Ising model on the 1/5-depleted square lattice, with J₁, J₁′, J₂, W and h

The infinite 1/5-depleted square lattice consists of the integer points (x, y) with x + 2y not divisible by 5, with metric R² = x² + y². Each site has a spin σ = ±1, and H = Σ J σᵢσⱼ + Σ W σᵢσⱼσₖ − Σ h σᵢ, counting each pair once, with couplings labelled by symmetry class. W acts on every image of the right triangle (1,0), (0,1), (1,1) (1 per site).

class | R² | example | pairs per site
1 | 1 | (1,0) to (2,0) | 1
1′ | 1 | (0,1) to (1,1) | 1/2
2 | 2 | (1,0) to (0,1), ends share no class-1 neighbours | 1

Bound the ground-state energy per site, E₀, for (J₁, J₁′, J₂, W, h) = (3, 3, 2, 1, 3), (3, −3, −3, −1, 1) and (−5, 3, 1, 1, 2).

With spatial averages M = ⟨σ⟩, C = ⟨σᵢσⱼ⟩ and T = ⟨σᵢσⱼσₖ⟩, the energy per site is E = J₁C₁ + (1/2)J₁′C₁′ + J₂C₂ + WT − hM. An inequality that holds in every state of a small cluster can be averaged over all the cluster's symmetry images. That makes it a linear constraint on these moments in any configuration, periodic or not. Below, a, b, c, … are the values on a cluster's sites, in order, and brackets give the classes of their pairs. Each step adds a constraint that the last optimum violates, and minimizes E again. The steps were picked from a wider search, with the final certificate known.

For (3, 3, 2, 1, 3), E = −3M + 3C₁ + (3/2)C₁′ + 2C₂ + T. Term by term, E ≥ −21/2 at the moments (M, C₁, C₁′, C₂, T) = (1, −1, −1, −1, −1).
On the pair a (1,0), b (0,1) [in class 2], L₁ = ⟨(1−a)(1−b)⟩ = 1 − 2M + C₂ ≥ 0. It was −2 at the last optimum; now linear programming gives E ≥ −15/2 at (0, −1, −1, −1, −1).
On the right triangle a (1,0), b (0,1), c (1,1) [ac in class 1; bc in 1′; ab in 2], ⟨(a+b+c)²⟩ = 3 + 2C₁ + 2C₁′ + 2C₂ ≥ 1, as the sum is odd, so L₂ = 1 + C₁ + C₁′ + C₂ ≥ 0. It was −2; now E ≥ −13/2 at (1, −1, −1, 1, −1).
On (1,0), (2,0) [in class 1], L₃ = ⟨(1−a)(1−b)⟩ = 1 − 2M + C₁ ≥ 0. It was −2; now E ≥ −9/2 at (0, −1, 1, −1, −1).
On (1,0), (0,1), (1,1) [ac in 1; bc in 1′; ab in 2; abc in T], L₄ = ⟨(1−a)(1+b)(1−c)⟩ = 1 − M + C₁ − C₁′ − C₂ + T ≥ 0. It was −1; now E ≥ −25/6 at (1/3, −1/3, −1/3, −1/3, −1).
The certificate is E + 25/6 = (1/2)L₁ + (11/6)L₂ + (5/6)L₃ + (1/3)L₄ + (2/3)(1 + T), in which no term is negative. From above, a search of periodic cells suggests σ = −1 only where 2x − y ≡ 1, 4, 8, 12 mod 15 (12-site cell). Per cell 8 of 12, 4 of 6 and 8 of 12 pairs are antiparallel, which matches the optimum, so E₀ = −25/6.
Relative to the ordering energy (a uniformly random configuration’s energy minus this one’s), 25/6, the gap went 152%, 80%, 56%, 8.0%, 0, and dropping one constraint reopens it to 8.0% (L₁), 80% (L₂), 8.0% (L₃) or 8.0% (L₄). For general couplings the multipliers are (2J₂ − J₁′)/2 on L₁, (4J₁ − J₁′ + 4J₂ − 2h)/6 on L₂, (5J₁′ + 4h − 2J₁ − 8J₂)/6 on L₃, (2J₁ − 2J₁′ + 2J₂ − h)/3 on L₄ and (2J₁′ + 3W + h − 2J₁ − 2J₂)/3 on (1 + T). Varying h alone, the proof holds for 7/4 ≤ h ≤ 4.

For (3, −3, −3, −1, 1), E = −M + 3C₁ − (3/2)C₁′ − 3C₂ − T. With L₁ to L₄, E ≥ −15/2 at (−1, −1, 1, 1, 1).
On the sites of L₂, (a−b+c)² ≥ 1 gives L₅ = 1 + C₁ − C₁′ − C₂ ≥ 0. It was −2; now E ≥ −11/2 at (0, −1, −1, 1, 1).
On the sites of L₄, L₆ = ⟨(1+a)(1−b)(1+c)⟩ = 1 + M + C₁ − C₁′ − C₂ − T ≥ 0. It was −1; now E ≥ −9/2 at (0, −1, −1, 1, 0).
The certificate is E + 9/2 = L₃ + (1/2)L₅ + L₆ + (1/2)(1 + C₁) + (3/2)(1 − C₂). Take σ = −1 only where x + y ≡ 0 mod 2 (8-site cell). Per cell 8 of 8, 4 of 4 and 0 of 8 pairs are antiparallel, which matches the optimum, so E₀ = −9/2.
Relative to the ordering energy, 9/2, the gap went 67%, 22%, 0, and dropping one constraint reopens it to 44% (L₃) or 22% (L₆). Dropping just L₅ costs nothing. The simpler choice of σ = +1 everywhere has moments (1, 1, 1, 1, 1), so the certificate's nonzero term is 1 + C₁ = 2, and it lies (1/2)·2 = 1 above the lower bound.

For (−5, 3, 1, 1, 2), E = −2M − 5C₁ + (3/2)C₁′ + C₂ + T. With L₁ to L₆, E ≥ −17/2 at (1, 1, −1, 1, −1).
On (0,1), (1,1) [in class 1′], L₇ = ⟨(1−a)(1−b)⟩ = 1 − 2M + C₁′ ≥ 0. It was −2, but (0, 1, −1, −1, −1) still reaches −17/2.
On the sites of L₄, L₈ = ⟨(1−a)(1−b)(1+c)⟩ = 1 − M − C₁ − C₁′ + C₂ + T ≥ 0. It was −1; now E ≥ −15/2 at (0, 1, −1, −1, 0).
The certificate is E + 15/2 = (1/2)L₇ + L₈ + 4(1 − C₁) + 2(1 + C₁′). Take σ = −1 only where 3x + y ≡ 1, 2, 8, 9 mod 10 (8-site cell). Per cell 0 of 8, 4 of 4 and 8 of 8 pairs are antiparallel, which matches the optimum, so E₀ = −15/2.
Relative to the ordering energy, 15/2, the gap went 13%, 13%, 0, and dropping one constraint reopens it to 13% (L₇) or 13% (L₈). For general couplings the multipliers are J₂ − W on L₁, (W + h − 2J₂)/2 on L₇, W on L₈, −J₁ − W on (1 − C₁) and (J₁′ + 2J₂ + W − h)/2 on (1 + C₁′). Varying W alone, the proof holds for 0 ≤ W ≤ 1.

The searches whose results were kept took 0.4 s.